Extending a lower bound as orbitals are added: 6 electrons in 5 orbitals of cyclopropanone with its O–C2 bond stretched to 2.10 Å

Cyclopropanone (C₃H₄O, SMILES O=C1CC1, with its heavy atoms numbered from the left), with its O–C2 bond stretched from 1.19 to 2.10 Å. Its heavy atoms lie in the yz plane. Bond lengths in Å: C2–C4 1.46. We keep 6 electrons in 5 localized RHF/6-31G orbitals, and freeze the other 24. Filled in the mean field: 1 = σ(C2–C4), 2 = py(O), 3 = px(O). Empty: 4 = σ*(C2–C4), 5 = px(C2).

Let a_p and b_p remove an up and a down electron from orbital p, and E_pq = a_p†a_q + b_p†b_q. Then H = Σ h_pq E_pq + ½ Σ (pq|rs) (E_pq E_rs − δ_qr E_ps) is defined by these rounded integrals, with h_pq = h_qp and (pq|rs) = (qp|rs) = (rs|pq). Any others are set to zero. That can drop small repulsion integrals, apart from their mean field, which we add to h. With that and the rounding, this H is only a model of the active space. Energies are in millihartree.
h11 = −2248, h22 = −2995, h33 = −2984, h44 = −1324, h55 = −1775, h12 = −10, h14 = −135, h24 = 50, h35 = 118
(11|11) = 674, (11|22) = 199, (11|33) = 200, (11|44) = 616, (11|55) = 482, (22|22) = 782, (22|33) = 699, (22|44) = 204, (22|55) = 242, (33|33) = 771, (33|44) = 204, (33|55) = 247, (44|44) = 611, (44|55) = 489, (55|55) = 606
(14|14) = 152, (15|15) = 28, (23|23) = 38, (24|24) = 2, (35|35) = 10, (45|45) = 29
(11|12) = −6, (11|14) = 4, (11|24) = 9, (11|35) = 23, (22|12) = 2, (22|14) = 33, (22|24) = −24, (22|35) = −53, (33|12) = 2, (33|14) = 33, (33|24) = −21, (33|35) = −60, (44|12) = −5, (44|14) = 6, (44|24) = 9, (44|35) = 23, (55|14) = 117, (55|24) = 5, (55|35) = 29
(12|14) = 3, (13|15) = 2, (13|45) = 2, (14|24) = −2, (14|35) = 6, (15|34) = 2, (15|45) = 26, (23|25) = −4, (23|34) = −2, (24|35) = 3, (34|45) = 2

We have numbered the empty orbitals roughly in order of falling occupation, from a preliminary diagonalization of the whole active space. We begin with orbitals 1 to 4, dropping every term of H that has another, and then bring back orbital 5. H, E₀, the operators and the sums over orbitals always refer to the orbitals kept so far.

E₀ is the lowest energy of this finite-basis H for 6 electrons with total spin 0. ⟨H⟩ is linear in the moments γ_pq = ⟨E_pq⟩ and Γ(pq|rs) = ⟨E_pq E_rs⟩ − δ_qr γ_ps, the spin-free one- and two-electron reduced density matrices (RDMs). As H is real, we can take the state to be real, with γ_pq = γ_qp and Γ(pq|rs) = Γ(rs|pq) = Γ(qp|sr). Minimizing ⟨H⟩ over all values of the moments that meet a chosen set of necessary conditions is a semidefinite program, and gives a lower bound (the variational 2-RDM method, or bootstrap).

Our operators are the excitations E_pq, the triplet excitations M_pq = √6 b_p†a_q, the singlet pairs S_pq = b_q a_p + b_p a_q, the triplet pairs T_pq = √6 a_q a_p, the hole pairs S† and T†, and c_p = √2 a_p and c†. The square roots only clear fractions. Averaging a state over all directions of its spin leaves γ and Γ unchanged, so we always do so, for trial states too. Then γ and Γ determine the averages of our operators' products. Normal ordering gives
⟨E_pq†E_rs⟩ = δ_pr γ_qs + Γ(qp|rs)
⟨M_pq†M_rs⟩ = 3δ_pr γ_qs − Γ(qp|rs) − 2Γ(qs|rp)
⟨S_pq†S_rs⟩ = Γ(pr|qs) + Γ(ps|qr)
⟨T_pq†T_rs⟩ = Γ(pr|qs) − Γ(ps|qr)
For holes, add 2δ_pq w_rs + 2δ_rs w_pq − δ_ps w_rq − δ_rq w_ps to each Γ(pq|rs), where w = δ − γ.

The N-representability conditions that we impose are:
- Sum rules, two for the number of electrons and one for the total spin: Σ γ_pp = 6, Σ_r Γ(pq|rr) = 5γ_pq and Σ_r Γ(pr|rq) = −γ_pq.
- Box bounds: 0 ≤ γ_pp ≤ 2, 0 ≤ Γ(pp|qq) ≤ 4, and any other γ is within ±1 and Γ within ±2.
- ⟨A†A⟩ ≥ 0 for each single operator A above.
- The square O†O has ⟨O†O⟩ ≥ 0 for every real combination O of the operators in a chosen basis, so that their moment matrix ⟨A†B⟩ is positive semidefinite. It has a block for each type of operator, and the constant 1 counts as type E. Complete blocks give the P (S, T), Q (S†, T†) and G (E, M) conditions. With only two holes, as at the start, Q alone would already be exact.

This H is small enough to diagonalize, so we do that first. To make a trial state, we take the main kets of the exact lowest state, and optimize and round their amplitudes. This trial state, which we don't normalize, gives an upper bound. In its kets, pq creates the singlet pair a_p†b_q† + a_q†b_p†, and pp creates a_p†b_p†.
ψ = 200|11 22 33⟩ − 17|22 33 44⟩
Its energy is U ≈ −9923.621, and its correlation energy, counted from its first ket, is 12.6. The orbitals hold 1.99, 2.00, 2.00 and 0.01 electrons. By the gap we mean U minus the lower bound, and by a gain or loss a rise or fall of the lower bound. We also solve with complete blocks beforehand, and use that bound and E₀ to judge our progress and decide when to stop.

We start with these operators in the basis:
Complete blocks: S†, T†
The bound is then −9923.644.

At each step we look for single operators or small groups that would rule out the current minimizer, and shortlist them, mainly by cheap estimates that use ψ. We try each candidate by solving again, and keep the one that raises the bound most per operator. Those that we show or work through are picked afterwards: the winner, and a sample that favours large gains and violations. Choices are made before rounding, and ties or very near ties are broken arbitrarily. Gains, losses and computed bounds follow from the rounded gaps, so a very small gain or loss shows as zero. Moments, matrix entries, weights and other diagnostics are each rounded from unrounded values, so they can disagree in the last digits, or show as zero when small. Numbers are computed in floating point unless they are called proved. Proved bounds are rounded outwards, and the windows between them come from the printed numbers, as do percentages. By the minimizer we mean the optimal moments, taken near their analytic centre if they aren't unique.

We add nothing here, and accept this gap against the 0.023 that complete blocks would leave. We try removing each operator in turn, and drop T12† and T13†, which add little. The gap is then 0.023.

The sum-of-squares certificate for the conditions that we chose, rounded to rational numbers and verified in exact arithmetic, proves E₀ ≥ −9923.645.

With the trial state, we have proved −9923.645 ≤ E₀ ≤ −9923.620, a window of 0.025, or 0.20% of ψ's correlation energy. Our earlier diagonalization gave E₀ ≈ −9923.644, so the lower bound is off by 0.001 and the upper by 0.024.

Now bring back orbital 5, px(C2). That can lower E₀, so the last lower bound need not hold.

As before, we first diagonalize H, solve with complete blocks, and make a trial state:
ψ = 500|11 22 33⟩ − 41|22 33 44⟩ − 10|22 33 55⟩ − 3|11 22 55⟩ − |11 24 35⟩ − |12 33 44⟩ + |13 22 45⟩ − |14 22 35⟩
Its energy is U ≈ −9924.316, and its correlation energy, counted from its first ket, is 13.3. The orbitals hold 1.99, 2.00, 2.00, 0.01 and 0.00 electrons.

With the basis that we have, the bound is −11599.

The dual solution is a certificate: it writes ⟨H⟩ as the bound plus nonnegative terms, such as weighted squares. A term's slack is its value in ψ, so the slacks add up to the gap and show where the bound, or ψ, falls short. In a tight certificate, an operator's square can therefore have a large weight only if the operator nearly annihilates ψ. A certificate's split into squares isn't unique, so squares that we quote in different places can come from different splits.

No operator in the basis acts on the new orbital yet. So for as long as box bounds account for over 30% of the gap, we try whole classes of operators that do, and keep the class that gains most per operator if it closes at least a fifth of the gap. The gap is 1675.
Slack in each block or other part of the certificate, leaving out any that rounds to zero: box bounds 1628, single operators 8, S† 39.
The off-diagonal moments that lower the minimizer's energy most, relative to ψ, are Γ(14|55) = −2 (0.00 in ψ; coefficient 234 in ⟨H⟩, counting every term with this moment), Γ(33|35) = 2 (0.00 in ψ; coefficient −120 in ⟨H⟩), Γ(22|35) = 2 (0.00 in ψ; coefficient −106 in ⟨H⟩) and γ14 = 0.74 (0.00 in ψ; coefficient −270 in ⟨H⟩).
add | gain
E15, E25, E35, E45 | 21
E15, E25, E35, E45, E51, E52, E53, E54, E55 | 534
E51, E52, E53, E54 | 35
M15, M25, M35, M45 | 345
M15, M25, M35, M45, M51, M52, M53, M54, M55 | 783
M51, M52, M53, M54 | 212
S15, S25, S35, S45, S55 | 381
S15†, S25†, S35†, S45†, S55† | 986
T15, T25, T35, T45 | 53
T15†, T25†, T35†, T45† | 393
We keep S15†, S25†, S35†, S45† and S55†.

The gap is 689.
Slack by part: box bounds 580, single operators 4, S† 105.
Off the diagonal, the energy is lowered most by Γ(14|55) = −2 (0.00 in ψ; coefficient 234 in ⟨H⟩), Γ(22|35) = 1.65 (0.00 in ψ; coefficient −106 in ⟨H⟩) and γ35 = −0.35 (0.00 in ψ; coefficient 236 in ⟨H⟩).
add | gain
E15, E25, E35, E45 | 149
E15, E25, E35, E45, E51, E52, E53, E54, E55 | 220
E51, E52, E53, E54 | 151
M15, M25, M35, M45 | 229
M15, M25, M35, M45, M51, M52, M53, M54, M55 | 283
M51, M52, M53, M54 | 74
S15, S25, S35, S45, S55 | 17
T15, T25, T35, T45 | 217
T15†, T25†, T35†, T45† | 523
We keep T15†, T25†, T35† and T45†.

In tables, O combines the new operators, and perhaps some already in the basis, so that its square has a negative average at the minimizer.

Step 1. The gap is 166.3. We try 22 candidates, and show 8.
Slack by part: box bounds 16, single operators 1, S† 111, T† 38.
add | O | ⟨O†O⟩ | in ψ | gain
E14, E53, E55 | E14 + 0.6 E53 + 0.6 E55 | −2.7 | 0.72 | 82.1
E14, E55 | E14 + E55 | −1.7 | 0.02 | 66.2
E45, E54 | E45 + E54 | −3.8 | 0.02 | 58.8
M45, M54 | M45 − M54 | −11 | 0.1 | 60.9
S44, S55 | S44 + S55 | −7.6 | 0.04 | 61.4
T13, T45 | T45 + 0.5 T13 | −2.5 | 1.5 | 15.8
T15, T45 | T15 + T45 | −2.8 | <0.01 | 40.6
T13† | T13† + 0.5 T45† | −2.6 | 1.5 | 15.9
We keep E14 and E55. Since E14 takes an electron from the nearly empty σ*(C2–C4), it nearly annihilates ψ, and its square averages to only 0.013 there. The new certificate has E14 in the square of E14 + 0.32 E55, with weight 202, and its cross terms with E14 supply 127 of the coefficient 234 of Γ(14|55) in ⟨H⟩.

Step 2. The gap is 100.1. We try 22 candidates, and show 8.
Terms with most slack, taking at most one from each block: the square of S11† + 0.7 S44† + 0.58 S55† + 0.14 S14† + … with weight 21 has 58; 8.0(2 + Γ(14|35)) has 16.
(a) The minimizer has Γ(45|45) = −1.95 (0.00 in ψ; coefficient 29 in ⟨H⟩), Γ(44|44) = 0 and Γ(55|55) = 0.03. For O = S44 + S55,
⟨O†O⟩ = 2Γ(44|44) + 2Γ(55|55) + 4Γ(45|45) = 0.00 + 0.06 − 7.80 = −7.74, against 0.04 in ψ.
Adding S44 and S55 gains 53.4.
(b) The minimizer has Γ(14|35) = −2 (−0.01 in ψ; coefficient 12 in ⟨H⟩), Γ(15|34) = 1.98 (0.00 in ψ; coefficient 4 in ⟨H⟩), Γ(11|33) = 3.87, Γ(13|31) = −1.93, Γ(44|55) = 0.01 and Γ(45|54) = 0.01. For O = T45 + 0.5 T13,
⟨O†O⟩ = [Γ(44|55) − Γ(45|54)] + 0.25[Γ(11|33) − Γ(13|31)] + [Γ(14|35) − Γ(15|34)] = 0.00 + 1.45 − 3.98 = −2.53, against 1.5 in ψ.
Adding T13 and T45 gains 15.6.
(c) The minimizer has γ44 = 0.01 and γ55 = 0.06. For O = M45 − M54,
⟨O†O⟩ = [3γ55 − 2Γ(44|55) − Γ(45|54)] + [3γ44 − 2Γ(44|55) − Γ(45|54)] + 6Γ(45|45) = 0.15 + 0.00 − 11.70 = −11.55, against 0.1 in ψ.
Adding M45 and M54 gains 53.3.
Gains from other candidates: E35 and E41 → 22.2; E44 → 22.3; E45 and E54 → 52.5; E53 → 15.9; T13† → 15.8.
We keep S44 and S55. Since S44 takes an electron from the nearly empty σ*(C2–C4), it nearly annihilates ψ, and its square averages to only 0.027 there. The new certificate has S44 in the square of S44 + 0.23 S55, with weight 32, and its cross terms with S44 supply all of the coefficient 29 of Γ(45|45) in ⟨H⟩.

Step 3. The gap is 46.7. We try 27 candidates, and show 8.
Slack by part: box bounds 15.9, E 3.2, S 0.9, S† 26.6, T† 0.1.
Terms with most slack: 8.0(2 + Γ(14|35)) has 16; the square of S14† − 0.93 S11† − 0.24 S44† + 0.07 S55† + … with weight 95 has 12; the square of E14 + 0.24 E55 with weight 240 has 3.2.
(a) The minimizer has Γ(14|35) = −2 (−0.01 in ψ; coefficient 12 in ⟨H⟩) and Γ(15|34) = 1.98 (0.00 in ψ; coefficient 4 in ⟨H⟩). For A = T13† and B = T45†,
⟨A†A⟩ = 6 − 3γ11 − 3γ33 + Γ(11|33) − Γ(13|31) = 0
⟨A†B⟩ = Γ(14|35) − Γ(15|34) = −3.98, ⟨B†B⟩ = 6 − 3γ44 − 3γ55 + Γ(44|55) − Γ(45|54) = 5.77
So O = A + 0.5B has ⟨O†O⟩ = −2.5, against 1.5 in ψ.
Adding T13† gains 15.6.
(b) The minimizer has Γ(14|35) = −2 (−0.01 in ψ; coefficient 12 in ⟨H⟩), γ33 = 2.00, γ44 = 0.01, Γ(14|41) = 0.00 and Γ(35|53) = −0.07. For O = E14 + 0.6 E53,
⟨O†O⟩ = [γ44 + Γ(14|41)] + 0.36[γ33 + Γ(35|53)] + 1.2Γ(14|35) = 0.01 + 0.69 − 2.40 = −1.70, against 0.72 in ψ.
Adding E53 gains 15.9.
(c) The minimizer has Γ(15|45) = −0.20 (0.00 in ψ; coefficient 52 in ⟨H⟩), Γ(11|44) = 0.00 and Γ(55|55) = 0.04. For O = S14 + 0.9 S55,
⟨O†O⟩ = [Γ(11|44) + Γ(14|41)] + 1.62Γ(55|55) + 3.6Γ(15|45) = 0.00 + 0.06 − 0.72 = −0.66, against 0.001 in ψ.
Adding S14 gains 21.3.
Gains from other candidates: E34 and E51 → 15.3; E41 → 9.7; S11 → 9.2; S24 → 0.1; T13 and T45 → 15.3.
We keep S14, which takes a singlet pair from σ(C2–C4) and σ*(C2–C4).

Step 4. The gap is 25.37. We try 26 candidates.
Off the diagonal, the energy is lowered most by Γ(14|35) = −2 (−0.01 in ψ; coefficient 12 in ⟨H⟩), γ14 = 0.08 (0.00 in ψ; coefficient −270 in ⟨H⟩), Γ(14|14) = −0.28 (−0.16 in ψ; coefficient 152 in ⟨H⟩) and Γ(14|55) = −0.022 (0.000 in ψ; coefficient 234 in ⟨H⟩).
As a check, we then solve for each operator not yet in block E, with these gains: the constant → 1.02; E11 → 0.94; E12 → 0.00; E13 → 0.00; E15 → 0.00; E21 → 0.02; E22 → 0.00; E23 → 0.00; E24 → 0.06; E25 → 0.00; E31 → 0.00; E32 → 0.00; E33 → 0.00; E34 → 0.00; E35 → 0.07; E41 → 7.17; E42 → 0.02; E43 → 0.00; E44 → 0.05; E45 → 0.00; E51 → 0.00; E52 → 0.00; E53 → 15.83; E54 → 0.00.
And for each not yet in block S: S11 → 8.13; S12 → 0.01; S13 → 0.00; S15 → 0.00; S22 → 0.00; S23 → 0.00; S24 → 0.06; S25 → 0.00; S33 → 0.00; S34 → 0.00; S35 → 0.07; S45 → 0.00.
And for each not yet in block T†: T12† → 0.00; T13† → 15.48.
The best of these is also the best of our candidates. We keep E53, which moves an electron from px(O) to px(C2).

If a square averages to −v at the minimizer, forcing it up to zero should raise the bound by about kv²/2, where k is its stiffness. A new operator often gains more than that, since it allows other squares too. One extra solve gives the stiffness of every square: 1/k = gᵀ(∇²Φ)⁻¹g, where g is the gradient of that average with respect to the independent moments, and Φ = −μ Σ log det is the interior-point solver's barrier, summed over the blocks and scalar inequalities, at the central path's point with μ = gap/200. These estimates can be a poor guide, so we leave them out at steps where box bounds account for much of the gap, and out of a step's table, or its set of worked examples, if that has an estimate far above the gap.

Step 5. The gap is 9.54. We try 26 candidates, and show 10.
Terms with most slack: the square of S11† + 0.14 S44† − 0.11 S14† + 0.07 S35† + … with weight 272 has 3.4; the square of E14 + 0.34 E55 + … with weight 172 has 2.4; the square of S44 − 0.86 S14 + 0.25 S55 with weight 27 has 0.8.
(a) The minimizer has Γ(14|14) = −0.28 (−0.16 in ψ; coefficient 152 in ⟨H⟩), γ11 = 1.96, γ44 = 0.008 and Γ(14|41) = 0.000. For O = E14 + 0.1 E41,
⟨O†O⟩ = [γ44 + Γ(14|41)] + 0.01[γ11 + Γ(14|41)] + 0.2Γ(14|14) = 0.008 + 0.020 − 0.056 = −0.028, against 0.0007 in ψ.
Adding E41 would give the enlarged matrix the lowest eigenvalue −0.038, whose eigenvector's square has stiffness 7500, which suggests a gain of 5.4. It gains 7.29.
(b) The minimizer has Γ(24|44) = −0.016 (0.000 in ψ; coefficient 18 in ⟨H⟩), Γ(44|44) = 0.003 (0.013 in ψ), Γ(22|44) = 0.016 and Γ(24|42) = −0.008. For O = S24 + S44,
⟨O†O⟩ = [Γ(22|44) + Γ(24|42)] + 2Γ(44|44) + 4Γ(24|44) = 0.008 + 0.006 − 0.064 = −0.050, against 0.040 in ψ.
Adding S24 would give eigenvalue −0.027 and stiffness 54, so we expect 0.02. It gains 0.07.
(c) The minimizer has Γ(11|11) = 1.96. For O = S44 + 0.1 S11,
⟨O†O⟩ = 2Γ(44|44) + 0.02Γ(11|11) + 0.4Γ(14|14) = 0.006 + 0.039 − 0.112 = −0.067, against 0.0013 in ψ.
Adding S11 would give eigenvalue −0.091 and stiffness 1300, so we expect 5.4. It gains 7.48.
Gains from other candidates: E11 → 1.01; E35 → 0.04; E35, E41 and E44 → 8.64; M14 and M41 → 6.28; M14, M41 and M55 → 6.86; T15 and T45 → 0.25; T13† → 0.08.
We keep S11, which takes a singlet pair from σ(C2–C4). To see why S44 and S11 go together, note that S44|22 33 44⟩ = S11|11 22 33⟩. These kets have amplitudes −41 and 500 in ψ, so they cancel in S44 + 0.082 S11. Its square averages to 0.00003 in ψ, against 0.027 for S44 alone. The new certificate has S11 in the square of S44 − 0.18 S14 + 0.09 S11 + 0.04 S55, with weight 170, and its cross terms with S11 supply 62 of the coefficient 152 of Γ(14|14) in ⟨H⟩.

Step 6. The gap is 2.059. We try 24 candidates, and show 8.
Slack by part: single operators 0.04, E 1.39, S 0.06, S† 0.50, T† 0.07.
(a) The minimizer has Γ(14|35) = −0.155 (−0.01 in ψ; coefficient 12 in ⟨H⟩), γ11 = 1.98, γ33 = 2.00, γ44 = 0.016, Γ(14|14) = −0.178, Γ(14|41) = 0.000, Γ(14|53) = −0.01 and Γ(35|53) = 0.00. For O = E14 + 0.1 E41 + 0.1 E53,
⟨O†O⟩ = [γ44 + Γ(14|41)] + 0.01[γ11 + Γ(14|41)] + 0.01[γ33 + Γ(35|53)] + 0.2Γ(14|14) + 0.2Γ(14|35) + 0.02Γ(14|53) = 0.0160 + 0.0198 + 0.0200 − 0.0356 − 0.0310 − 0.0002 = −0.0110, against 0.018 in ψ.
Adding E41 would give eigenvalue −0.014 and stiffness 16000, so we expect 1.6. It gains 1.652.
(b) The minimizer has Γ(12|55) = 0.004 (0.000 in ψ; coefficient 0 in ⟨H⟩) and Γ(14|55) = −0.008 (0.000 in ψ; coefficient 234 in ⟨H⟩). For A = E21, B = E55 and C = E14,
⟨A†A⟩ = γ11 + Γ(12|21) = 0.0007
⟨A†B⟩ = Γ(12|55) = 0.0036, ⟨B†B⟩ = γ55 + Γ(55|55) = 0.0068
⟨A†C⟩ = Γ(12|14) = 0.0012, ⟨B†C⟩ = Γ(14|55) = −0.0085, ⟨C†C⟩ = γ44 + Γ(14|41) = 0.016
So O = A − 0.8B − 0.4C has ⟨O†O⟩ = −0.0045, against 0.0034 in ψ.
Adding E21 would give eigenvalue −0.0030 and stiffness 6000, so we expect 0.027. It gains 0.052.
Gains from other candidates: E15 and E45 → 0.248; E24 → 0.061; M34 and M51 → 0.176; S35 → 0.048; T15 and T45 → 0.371; T13† → 0.209.
We keep E41, which moves an electron from σ(C2–C4) to σ*(C2–C4). Note that E14|22 33 44⟩ = E41|11 22 33⟩. These kets have amplitudes −41 and 500 in ψ, so they cancel in E14 + 0.082 E41. Its square averages to 0.00008 in ψ, against 0.013 for E14 alone. The new certificate has E41 in the square of E14 + 0.19 E55 + 0.08 E41 + …, with weight 283, and its cross terms with E41 supply 47 of the coefficient 152 of Γ(14|14) in ⟨H⟩.

With 17 operators added, the gap is 0.407. We stop here, and accept this gap against the 0.042 that complete blocks would leave. We try removing each operator in turn, and drop T35†, which adds little. The gap is then 0.407.

The sum-of-squares certificate for the conditions that we chose, rounded to rational numbers and verified in exact arithmetic, proves E₀ ≥ −9924.723. These are some of its main squares:
weight | operator | slack
286 | S33† − 0.15 S35† + … | 0.010
283 | E14 + 0.19 E55 + 0.08 E41 + … | 0.060
274 | S11† − 0.14 S14† + 0.08 S44† + … | 0.024
58 | S14 − 0.63 S44 + 0.24 S55 − 0.05 S11 | 0.007
18 | S44 + 0.86 S55 + 0.1 S11 | 0.003
Note that S11†|22 33 44⟩ = S44†|11 22 33⟩. These kets have amplitudes −41 and 500 in ψ, so they cancel in S11† + 0.082 S44†. Its square averages to 0.0016 in ψ, against 0.028 for S11† alone.

With the trial state, we have proved −9924.723 ≤ E₀ ≤ −9924.315, a window of 0.408, or 3.1% of ψ's correlation energy. Our earlier diagonalization gave E₀ ≈ −9924.334, so the lower bound is off by 0.389 and the upper by 0.019.

Here is a summary, with the gaps that complete blocks would leave, alone and with the T1 and T2 conditions (⟨O†O + OO†⟩ ≥ 0 for every cubic O):
orbitals | operators kept | gap | with P, Q and G | with T1 and T2 too
4 | 14 | 0.023 | 0.023 | 0.023
5 | 30 | 0.407 | 0.042 | 0.019